The saturation field of the extended Hubbard model on a chain with 8-rings and four sites per cell

Spin-½ electrons move on an infinite one-dimensional lattice with sites A, B, C and D in each cell. Each cell's bonds, with the far end's cell offset in brackets, are of three types:
  α: A–D, B–C
  β: B–D
  γ: A–A(1), C–C(1)
Coordination numbers are 3 for A and C, and 2 for B and D.

  H = Σ_bonds [−t T_ij + V q_i q_j] + Σ_sites (U/2) q_i²,

with T_ij = Σ_σ (c†_iσ c_jσ + h.c.) and q_i = n_i − 1. Here t = 1, V = −0.5 and U = 16. There is n = 1 electron per site. A field adds −ω times the total Sᶻ. What is the least ω = ω_c at which the state with all spins up is a ground state?

Bounds are rounded outwards (lower ones down, upper ones up), and Lanczos's values of Δ up. Percentages come from the printed bounds.

A lower bound on ω_c. The polarized state cannot hop, and is an eigenstate of H with energy 0 per site. If one flipped spin changes H by Δ, a dilute gas of them wins for ω < −Δ. Apply 2 S⁻_A + S⁻_B − 2 S⁻_C − S⁻_D, summed over the cells R with phase exp(ikR) at k = π. Lanczos's recursion from this state has the diagonal elements 0, 16.5, 14960/937, ≈14.704, ≈5.8931 and squared couplings 10.8, 937/135, ≈7.3179, ≈26.999. Numbers marked ≈ are rounded from exact fractions, which the later steps use. Two vectors give Δ = 8.25 − √(68.0625 + 10.8) ≤ −0.6304, and further ones −0.6456, −0.6460 and −0.6462.
A larger basis has every configuration, up to translation, that H reaches in a few steps from a flip within one site. With 152 of them, the lowest Δ is about −0.410 at k = 0, −0.415 at π/6, −0.434 at π/3, −0.480 at π/2, −0.554 at 2π/3, −0.621 at 5π/6 and −0.648 at π. At k = π the proved bounds are:
steps | configurations | ω_c is at least
1 | 14 | 0.6320
2 | 30 | 0.6473
3 | 56 | 0.6477
Going on to 344 configurations adds nothing at this precision.
The flip can also fall apart. A hole at k = π changes H by at most 5.3820, and a distant down electron at k = 0 by at most 5.3820, which together prove nothing.

An upper bound. Spread the terms of one cell of H − ωSᶻ over equivalent places in a cluster operator h, or in several (I, II, …). The whole is then a positive sum of symmetric copies of these, so if all spins up is lowest in each, it is an exact ground state. The table has the least ω for which this was proved, with each type of term's total shared equally and with the shares optimized. In equal sharing, each of several clusters counts once for every symmetric copy that it has per cell. The equivalent sites are A ~ C and B ~ D. Sites are named by position, so B1 is site B of cell 1.
row | sites | bonds | equal weights | optimized | excess over 0.6477 | seconds
(a) | B0 D0; A0 D0; A0 A1 | 1β; 1α; 1γ | 1.860 | 1.395 | 115% | <0.1
(b) | A0 B0 D0; A0 D0 A1 | 1α 1β; 1α 1γ | 1.533 | 1.066 | 65% | 0.2
(c) | A0 B0 D0 A1 | 1α 1β 1γ | 1.368 | 1.047 | 62% | <0.1
(d) | A0 B0 C0 D0 A1 | 2α 1β 1γ | 1.980 | 1.043 | 61% | 0.2
(e) | A0 A1 B1 D1 A2 | 1α 1β 2γ | 1.749 | 0.711 | 9.8% | 0.1
(f) | A0 B0 C0 D0 A1 C1 | 2α 1β 2γ | 1.119 | 1.042 | 61% | 0.3
(g) | A0 A1 B1 C1 D1 A2 | 2α 1β 2γ | 1.585 | 0.709 | 9.5% | 0.5
(h) | A0 B0 C0 D0 A1 B1 C1 | 3α 1β 2γ | 1.109 | 1.037 | 60% | 2
(i) | A0 A1 B1 D1 A2 D2 A3 | 2α 1β 3γ | 1.221 | 0.663 | 2.4% | 5

Row (a), with sites numbered from 1 as listed, has bonds β 12 in I, α 12 in II and γ 12 in III. At ω = 1.4, take
  h on I = −T_12 + 4.54(q_1² + q_2²)/2 − 0.5 q_1 q_2 − 1.4(Sᶻ_1 + Sᶻ_2)/2.
  h on II = −2 T_12 + 0.72 q_1² + 11.46 q_2² − q_1 q_2 − 0.933 Sᶻ_1 − 1.4 Sᶻ_2.
  h on III = −2 T_12 + 15.28(q_1² + q_2²)/2 − q_1 q_2 − 1.867(Sᶻ_1 + Sᶻ_2)/2.
All spins up has −0.7, −1.1665 and −0.9335. With Sᶻ lower by ½, 1, 3/2, … the lowest levels exceed that by about 1.62, 0.003, 2.32, 1.40 on I; 0.83, 0.004, 2.22, 2.33 on II; 6.11, 0.004, 7.04, 1.87 on III. So ω_c ≤ 1.4. The table's 1.395 has a separate certificate, not shown, with less rounded coefficients.

Row (b) has bonds α 13, β 23 in I and α 12, γ 13 in II. At ω = 1.07, take
  h on I = −1.243 T_13 − T_23 + 0.052 q_1² + 1.27 q_2² + 10.051 q_3² − 8.905 q_1 q_3 − 0.5 q_2 q_3 − 0.206 Sᶻ_1 − 0.413 Sᶻ_2 − 1.233 Sᶻ_3.
  h on II = −0.757 T_12 − 2 T_13 + 16.158 q_1² − 0.21 q_3² + 4.679 q_2² + 7.905 q_1 q_2 − q_1 q_3 − 1.026 Sᶻ_1 − 0.908 Sᶻ_3 − 0.494 Sᶻ_2.
All spins up has −0.926 and −1.214. The levels exceed that by about 0.0003, 0.002, 0.002, 0.23, 1.63, 1.85 on I; 0.002, 0.004, 0.39, 0.50, 1.52, 2.43 on II. So ω_c ≤ 1.07. The table's 1.066 has a separate certificate.

Row (e) has bonds α 24, β 34, γ 12 25. At ω = 0.72, take
  h = −2 T_24 − T_34 − 2(T_12 + T_25)/2 + 1.489(q_1² + q_5²)/2 + 14.511 q_2² − 0.06 q_3² + 16.06 q_4² − q_2 q_4 − 0.5 q_3 q_4 − (q_1 q_2 + q_2 q_5)/2 − 0.552(Sᶻ_1 + Sᶻ_5)/2 − 0.888 Sᶻ_2 − 0.253 Sᶻ_3 − 1.187 Sᶻ_4.
All spins up has −1.44. The levels exceed that by about 0.005, 0.007, 0.02, 0.13, 0.22, 0.33, 0.95, 1.13, 2.63, 2.88. So ω_c ≤ 0.72. The table's 0.711 has a separate certificate.

Row (i) is best, and equal weights reach only 1.109. Result: 0.6477 ≤ ω_c ≤ 0.663. So no larger complex can lie more than 0.0153 per flip below the best of the trial states. The upper bound comes from row (i), by a separate certificate that is not shown.